Is the ground state in a magnetic field rotationally symmetric?

(a) A particle in the plane has H = −∇² − BL + B²r²/4 + v, with L its angular momentum, B = 2 and v = r² + 1/(2r⁴). Let E(m) be its lowest energy with L = m. Without a field the ground state has m = 0. Prove or refute that it still has.
(b) As in (a), with B = 3.
(c) As in (a), with B = 6.

Bounds are rounded outwards (lower ones down, upper ones up). Differences and percentages come from the rounded numbers as printed.

(a) For ψ = rᵐe^(imθ)f(r) with m ≥ 0, f is a radial function in 2m + 2 dimensions with V = v + B²r²/4 − mB, and E(−m) = E(m) + 2mB.

For m = 1, V = 2r² − 2 + 1/(2r⁴). Take f = φ = r³ e^(−4r), so that f′/φ = 3/r − 4. Averaging over the normalized φ², ⟨rⁿ⁺¹⟩/⟨rⁿ⟩ = (n + 10)/8, so ⟨1/r⁴⟩ = 256/189, ⟨1/r²⟩ = 8/9, ⟨1/r⟩ = 8/9 and ⟨r²⟩ = 55/32. Then
  kinetic = ⟨16 − 24/r + 9/r²⟩ = 16 − 64/3 + 8 = 8/3
  potential = ⟨2r² − 2 + 1/(2r⁴)⟩ = 55/16 − 2 + 128/189 = 6395/3024
and E(1) ≤ 8/3 + 6395/3024 = 14459/3024 < 4.79.

For m = 0, V = 2r² + 1/(2r⁴). For real W(r), integrating ‖ψ′ + Wψ‖² by parts gives H = A†A + U, with A = d/dr + W and U = V + div W − W², where div W = W′ + W/r (it is enough to treat ψ that vanish near r = 0). As A†A ≥ 0, E(0) ≥ inf U, and a number lies under U if the difference can be written with no negative term. With W = b + a/r, U = 2r² − b² + (b − 2ab)/r − a²/r² + 1/(2r⁴), and inf U is largest near a = −3.11 and b = 3.15. For W = 3 − 3/r,
  div W = 3/r and W² = 9 − 18/r + 9/r²
  U = 2r² − 9 + 21/r − 9/r² + 1/(2r⁴)
  r⁴(U − 21/4) = 2r⁶ − 57r⁴/4 + 21r³ − 9r² + 1/2 = (r − 1/2)²[(r − 5/4)²(2r² + 7r + 89/72) + (7/18)(r − 1/8)²] + 1/64 ≥ 0
so E(0) ≥ 21/4 = 5.25.

So the claim is false. Uncertified, the levels for m = 0 to 3 are 5.852, 4.730, 4.856 and 5.470. The proved E(0) − E(1) ≥ 5.25 − 4.79 = 0.46 is 41% of the numerical difference.

(b) For m = 2, V = 13r²/4 − 6 + 1/(2r⁴). Take f = φ = √r·e^(−r²), so that f′/φ = 1/(2r) − 2r. Averaging over the normalized φ², ⟨rⁿ⁺²⟩/⟨rⁿ⟩ = (n + 7)/4, so ⟨1/r⁴⟩ = 16/15, ⟨1/r²⟩ = 4/5 and ⟨r²⟩ = 7/4. Then
  kinetic = ⟨4r² − 2 + 1/(4r²)⟩ = 7 − 2 + 1/5 = 26/5
  potential = ⟨13r²/4 − 6 + 1/(2r⁴)⟩ = 91/16 − 6 + 8/15 = 53/240
and E(2) ≤ 26/5 + 53/240 = 1301/240 < 5.43.

For m = 0, V = 13r²/4 + 1/(2r⁴). With W = b + a/r, U = 13r²/4 − b² + (b − 2ab)/r − a²/r² + 1/(2r⁴), and inf U is largest near a = −3.34 and b = 3.69. For W = 13/4 − 3/r,
  div W = 13/(4r) and W² = 169/16 − 39/(2r) + 9/r²
  U = 13r²/4 − 169/16 + 91/(4r) − 9/r² + 1/(2r⁴)
  r⁴(U − 107/16) = 13r⁶/4 − 69r⁴/4 + 91r³/4 − 9r² + 1/2 = (r − 1)²[(r − 1/2)²(13r²/4 + 39r/4 + 23/16) + 9/64] + r³/4 ≥ 0
so E(0) ≥ 107/16 > 6.68.

So the claim is false. Uncertified, the levels for m = 0 to 4 are 7.717, 5.776, 5.392, 5.672 and 6.159. The proved E(0) − E(2) ≥ 6.68 − 5.43 = 1.25 is 54% of the numerical difference.

(c) For m = 4, V = 10r² − 24 + 1/(2r⁴). Take f = φ = e^(−3r²/2), so that f′/φ = −3r. Averaging over the normalized φ², ⟨rⁿ⁺²⟩/⟨rⁿ⟩ = (n + 10)/6, so ⟨1/r⁴⟩ = 3/4 and ⟨r²⟩ = 5/3. Then
  kinetic = ⟨9r²⟩ = 15
  potential = ⟨10r² − 24 + 1/(2r⁴)⟩ = 50/3 − 24 + 3/8 = −167/24
and E(4) ≤ 15 − 167/24 = 193/24 < 8.05.

For m = 0, V = 10r² + 1/(2r⁴). With W = ar, U = (10 − a²)r² + 2a + 1/(2r⁴), and inf U is largest near a = 1.87. For W = 2r,
  div W = 4 and W² = 4r²
  U = 6r² + 4 + 1/(2r⁴)
  r⁴(U − 71/8) = 6r⁶ − 39r⁴/8 + 1/2 = 6r²(r² − 1/2)² + (9/8)(r² − 2/3)² ≥ 0
so E(0) ≥ 71/8 > 8.87.

So the claim is false. Uncertified, the levels for m = 0 to 5 are 14.727, 10.354, 8.541, 8.030, 8.020 and 8.192. The proved E(0) − E(4) ≥ 8.87 − 8.05 = 0.82 is 12% of the numerical difference.